Casimir inequalities for a spin-1 Heisenberg strip with three sites and one pentagon per cell

Each cell n ∈ ℤ has spins aₙ, bₙ and cₙ of length 1 (ħ = 1), and

H = Σₙ [2 (aₙ·cₙ + bₙ·aₙ₊₁) + aₙ·aₙ₊₁ + cₙ·bₙ₊₁].

Bound the ground-state energy per cell, e, in exact rationals by adding angular momenta.

Bounds and percentage ranges are rounded outwards (lower ends down, upper ends up), but a fraction's decimal after ≈ is rounded to the nearest. The gap and percentages come from the printed bounds.

Averaged over n, let x = ⟨aₙ·cₙ + bₙ·aₙ₊₁⟩/2, y = ⟨aₙ·aₙ₊₁⟩ and z = ⟨cₙ·bₙ₊₁⟩, so that e = 4x + y + z. A block here is two groups of spins, with one coupling inside each and one between them. The pairs in a group of total length A add up to [A(A + 1) − Σs(s + 1)]/2, and groups of lengths A ≥ B have a scalar product in [−B(A + 1), AB]. A block's lowest level, averaged over its images under the lattice's symmetries, is a linear inequality on the means, and a linear program combines these.

Single bonds give x ≥ −2, y ≥ −2 and z ≥ −2, so e ≥ −8 − 2 − 2 = −12.

Blocks of three spins:
- a₂·(b₁ + c₂) ≥ −1×(2 + 1), so x ≥ −3/2 (the last optimum had −2).
- c₁·(a₁ + b₂) ≥ −1×(2 + 1), so x + z ≥ −3 (was −4).
- a₂·(a₁ + a₃) ≥ −1×(2 + 1), so y ≥ −3/2 (was −2).
Then e = 3x + (x + z) + y ≥ −9/2 − 3 − 3/2 = −9. An optimal point is x = −3/2, y = −3/2, z = −3/2.

Blocks of four spins:
- a₂·(a₁ + b₁ + c₂) ≥ −1×(3 + 1), so 2x + y ≥ −4 (was −9/2).
Then e = x + (2x + y) + (x + z) ≥ −3/2 − 4 − 3 = −17/2 = −8.5. An optimal point is x = −3/2, y = −1, z = −3/2. Such blocks of five or six gain nothing in x, y and z alone.

Bring in the uncoupled p = ⟨aₙ·bₙ + cₙ·aₙ₊₁⟩/2, q = ⟨bₙ·cₙ₊₁⟩ and r = ⟨aₙ·cₙ₊₁ + bₙ·aₙ₊₂⟩/2, which must cancel in the end:
- With a₁ + b₁ + c₂ of length 0, 1, 2 or 3, 3 a₂·(a₁ + b₁ + c₂) + a₁·b₁ + a₁·c₂ + b₁·c₂ is at least 0 − 3 = −3, −6 − 2 = −8, −9 + 0 = −9 or −12 + 3 = −9, so 6x + 3y + p + q + r ≥ −9.
- With c₁ + b₂ of length 0, 1 or 2, −a₂·(c₁ + b₂) + c₁·b₂ is at least 0 − 2 = −2, −1 − 1 = −2 or −2 + 1 = −1, so z − 2p ≥ −2.
- With a₁ + b₁ of length 0, 1 or 2, −2 c₂·(a₁ + b₁) + a₁·b₁ is at least 0 − 2 = −2, −2 − 1 = −3 or −4 + 1 = −3, so p − 2q − 2r ≥ −3.
Then e = (5/4)x + (1/3)(6x + 3y + p + q + r) + (3/4)(x + z) + (1/4)(z − 2p) + (1/6)(p − 2q − 2r) ≥ −15/8 − 3 − 9/4 − 1/2 − 1/2 = −65/8 = −8.125. An optimal point is x = −3/2, y = −5/8, z = −3/2, p = 1/4, q = 1, r = 5/8.

All two-group blocks of up to six among seven consecutive spins (ordered a₁, b₁, c₁, a₂, …), with 12 unknowns, give e ≥ −8.0026 from 10 inequalities, a separate certificate that is not printed. The uncoupled p, q and r were picked with hindsight, by trying subsets of the means in this program's certificate.

From above, take products of blocks in which two groups at full length are coupled to their least total spin. The projection theorem gives the moments, and a bond between blocks has their product. Periods of 1, 2 and 3 cells were searched.
- Single spins, repeated every three cells: point a₁, b₁, b₂, c₂, c₃ up and c₁, a₂, a₃, b₃ down. Then x = −1, y = (−2×1 + 1)/3 = −1/3 and z = (−2×1 + 1)/3 = −1/3, so e ≤ −14/3 ≈ −4.6667.
- Pairs, repeated every three cells: couple b₂ with a₃ to a singlet, so that ⟨b₂·a₃⟩ = −2; point a₁, b₁, c₂ up and c₁, a₂, b₃, c₃ down. Then x = (−4×1 + 0 − 2)/6 = −1, y = (−1 + 2×0)/3 = −1/3 and z = (0 − 2×1)/3 = −2/3, so e ≤ −5.
- Up to five spins, repeated every three cells: couple b₁ + c₂ (spin 2) with a₂ to total spin 1, pointing down, so that, for example, ⟨b₁·a₂⟩ = −3/2, ⟨bᶻ₁⟩ = −3/4 and ⟨aᶻ₂⟩ = 1/2; likewise b₂ + c₃ with a₃, pointing up; likewise b₃ + c₄ with a₄, pointing up. Then x = −3/2, y = (−2×1/4 + 1/4)/3 = −1/12 and z = (9/16 − 2×9/16)/3 = −3/16, so e ≤ −301/48 ≈ −6.2708.

Numerically, locally translation-invariant density matrices on 7 spins certify e ≥ −7.582 (0.9 s for the best cluster tried), and a matrix-product state of bond dimension 32 certifies e ≤ −7.201 (4 s). The gap between the rational bounds −8.0026 (from all two-group blocks) and −301/48 is 1.73, about 24% of |e| ≈ 7.201. By the numerical bounds, the rational lower bound's own error is 24 to 47% of that gap.

The matrix-product state has x = −1.419, y = −0.292, z = −1.234, p = 0.136, q = 0.824 and r = 0.257 (uncertified). Its excess over −65/8, which includes its own error, is the sum of each inequality's slack times its multiplier:

inequality | slack | multiplier | product
x ≥ −3/2 | 0.081 | 5/4 | 0.101
6x + 3y + p + q + r ≥ −9 | 0.827 | 1/3 | 0.276
x + z ≥ −3 | 0.347 | 3/4 | 0.260
z − 2p ≥ −2 | 0.494 | 1/4 | 0.124
p − 2q − 2r ≥ −3 | 0.974 | 1/6 | 0.162

These products, from the rounded means, add up to 0.923.

With coupling J on the y and z bonds, e = 4x + Jy + Jz. Keep to coupled pairs. Other blocks then matter too:
- a₂·(a₁ + b₁ + c₂ + a₃) ≥ −1×(4 + 1), so x + y ≥ −5/2.

J | optimal x, y, z | e ≥
0 to 2 | −3/2, −1, −3/2 | −6 − (5/2)J
2 to 8 | −1, −3/2, −2 | −4 − (7/2)J